LiH³⁺ at a bond length of 0.4: a short moment bootstrap, with its complete proof

An electron moves around two fixed nuclei on the z axis: A, of charge 3, at z = −0.2, and B, of charge 1, at z = 0.2. Its distances are a from A and b from B. E is the ground-state energy. In atomic units, without the constant Coulomb energy between A and B,
  H = −∇²/2 + V, with V = −3/a − 1/b.
A large variational calculation gives a computed E, which guides the searches but is not used in the proofs. The task is to bound E from both sides without a basis set, by a proof that can be checked by hand.

Use the prolate spheroidal coordinates λ = 5(a + b)/2 and μ = 5(a − b)/2, and let p = λ² − μ², so that λ ≥ 1, −1 ≤ μ ≤ 1 and V = 10μ/p − 20λ/p. The lowest state is unique and has no nodes, so it is a function of λ and μ. With Δ = ∇²,
  |∇λ|² = 25(λ² − 1)/p, |∇μ|² = 25(1 − μ²)/p, ∇λ·∇μ = 0, Δλ = 50λ/p, Δμ = −50μ/p.

Let ψ be the lowest state, ⟨X⟩ the mean of X with weight |ψ|², and g = ∇ ln ψ. For any function f, ⟨f(H − E)⟩ = 0, which after integrating by parts reads
  ⟨f|g|²/2 + f(V − E) − Δf/4⟩ = 0.
For any vector field Y, integrating by parts gives
  ⟨Y·g + div Y/2⟩ = 0,
where div(h∇v) = ∇h·∇v + hΔv. Here Y and ∇f must stay bounded near the charges, have no jumps, and grow at most like a power, so that no boundary term is left. The bootstrap keeps a few of these identities, forgets that they come from a wave function, and allows any probability distribution of the configuration and of g that satisfies them. The bound is the lowest energy of any allowed distribution. An identity that this distribution already satisfies can't improve it alone. One that it violates may not either, if other distributions tie with it. To prove a bound, add the identities with multipliers, so that f and Y become sums. Completing the square in g gives
  ⟨f(V − E) − Δf/4 + div Y/2 − |Y|²/(2f)⟩ ≤ 0, provided that f ≥ 0.
So if the function in these brackets is nowhere negative with E₀ in place of E, then (E − E₀)⟨f⟩ ≥ 0, and E ≥ E₀. “Proved” means that this was verified rigorously for all configurations by Bernstein subdivision. Proved bounds are rounded outwards, the window comes from the printed bounds, and its percentage is rounded up. Limits are for ε → 0⁺, and a vanishing probability can still add to a mean that is large there. The distributions are rounded, so they meet even the kept identities only to within about 3% of their terms.

Each round scans a list of 18 simple identities for single additions, taking each f with its matching Y. It also looks for groups, by adding all the identities up to some degree and, if they gain, dropping the least useful in turn. It sets aside additions that gain too little, are numerically doubtful, or would bring more than 6 new identities or 10 in all. Of the rest it keeps the one with the largest estimate of ln(old gap/new gap)/(n + 1), even if another has a better bound. Here n is the number of identities added, and the gap is to the computed E. Any other additions shown are picked afterwards, and only if their bounds are worse and don't nearly tie. The tests on the distributions also come afterwards, and play no part in the choice.

Start with (1) and (2):
  (1) f = 1: ⟨|g|²⟩/2 + 10⟨μ/p⟩ − 20⟨λ/p⟩ − E = 0.
  (2) Y = ∇λ: ⟨∇λ·g⟩ + 25⟨λ/p⟩ = 0.
With f = 1 and Y = 1.2∇λ, E ≥ −18 is proved.
The allowed distribution with the lowest energy is about this one (computed), which no wave function has:
  probability 1 at λ = 1/ε + 1, μ = 0 (far away, in the midplane), with g = −1.2∇λ
  probability 2.4ε at λ = 1, μ = ε − 1 (at A), with g = −1.2∇λ

Round 1. Some of the candidate identities, tested on this distribution with E = −18:
  (3) Y = ∇μ: ⟨∇μ·g⟩ − 25⟨μ/p⟩ = 0.
    Here the left side is 0 + 30.0 ≈ 30.0.
  (4) Y = μ∇μ: ⟨μ∇μ·g⟩ + 25⟨1/p⟩/2 − 75⟨μ²/p⟩/2 = 0.
    Here the left side is 0 + 15.0 − 45.0 ≈ −30.0.
Adding identities to those kept so far would give (computed):
  (3) and (4): E ≥ −6.9
  (3): E ≥ −8.0
  (4): E ≥ −8.5
Keep (3) and (4). The optimum is near f = 1 and Y = 0.709∇λ + (0.412 − 0.124μ)∇μ. To more digits, its bound is −6.87.
The search goes on, and adds identities in three more rounds. A short proof is then sought for each round in turn, from the last back, and this is the latest round that gives one. The best bound proved along the way, by Bernstein subdivision, is E ≥ −6.693, with f = 1 − 0.019λ + 0.0035λ² and Y = (0.65937 + 0.01λ)∇λ + (0.4153 − 0.1161μ − 0.0235μ²)∇μ.

For a short proof, settle for E₀ = −6.9. Try larger and larger scales for the multipliers, rounding them to whole numbers one at a time and optimizing the rest again. The shortest proof found has f = 80 and Y = 57∇λ + (33 − 10μ)∇μ. Then
  Δf = 0
  div Y = −50(5 − 57λ + 33μ − 15μ²)/p
  |Y|² = 81225(λ² − 1)/p + 25(1 − μ²)(33 − 10μ)²/p
  U = f(V − E₀) − Δf/4 + div Y/2 = (552p − 25(5 + 7λ + μ − 15μ²))/p
No term of f is negative, so it remains to show that 2fU ≥ |Y|². Multiply by D = λ² − μ², which is positive:
  2DU = −250 − 350λ − 50μ + 1104λ² − 354μ²
  D|Y|² = −54000 − 16500μ + 81225λ² − 24725μ² + 16500μ³ − 2500μ⁴
  N = D(2fU − |Y|²) = 34000 − 28000λ + 12500μ + 7095λ² − 3595μ² − 16500μ³ + 2500μ⁴
N/(Df²) is lowest near λ = 2.1, μ = −0.54, so try simple squares, including some that are small there, along with factors that can't be negative in any configuration, and choose among them by linear programming:
  N = 7000(2 − λ)² + 3000(1 + 2μ)²(1 − μ) + 500(1 + 2μ)²(1 − μ)² + 2500(1 + μ)(1 − μ²) + 95λ² + 405μ² + 500μ⁴
In the final forms, every term is a product of squares and of factors that are nonnegative in the allowed ranges, so N ≥ 0 everywhere, and E ≥ −6.9.

For an upper bound, try ψ = P exp(−S), with S = αλ and P a polynomial. With the parameters optimized (computed), a constant polynomial gives −6.203.
For one more term in it, 10 candidates are tried. The best, and a few of those that do clearly worse, would give:
  λ: −6.204
  μ: −6.625
  λ²μ²: −6.205
Keep μ.
The other nine are tried for the next term, and are listed in the same way:
  μ²: −6.667
  μ⁴: −6.658
  λμ²: −6.658
Keep μ².

Take S = 7λ/10 and P = 7 − 3μ + μ². By the variational principle E ≤ ⟨WP² + |∇P|²/2⟩/⟨P²⟩, where ⟨X⟩ is now the mean of X with weight exp(−2S). Here
  W = V + ΔS/2 − |∇S|²/2 = (49 − 20λ + 80μ − 49λ²)/(8p)
  P² = 49 − 42μ + 23μ² − 6μ³ + μ⁴
  |∇P|²/2 = 25(9 − 12μ − 5μ² + 12μ³ − 4μ⁴)/(2p)
The volume element is proportional to λ² − μ², with μ from −1 to 1 and λ from 1 to ∞. Every integrand is then a polynomial times exp(−kλ), and the integrals Aₙ of λⁿ exp(−kλ) obey Aₙ = A₀ + nAₙ₋₁/k.
With the exact means, ⟨P²⟩ ≈ 56.186 and ⟨WP² + |∇P|²/2⟩ ≈ −374.58, which proves E ≤ −6.666.

Together, −6.9 ≤ E ≤ −6.666, a window of 0.234. The continuum starts at 0, so the state is bound, and the window is at most 3.6% of its binding energy.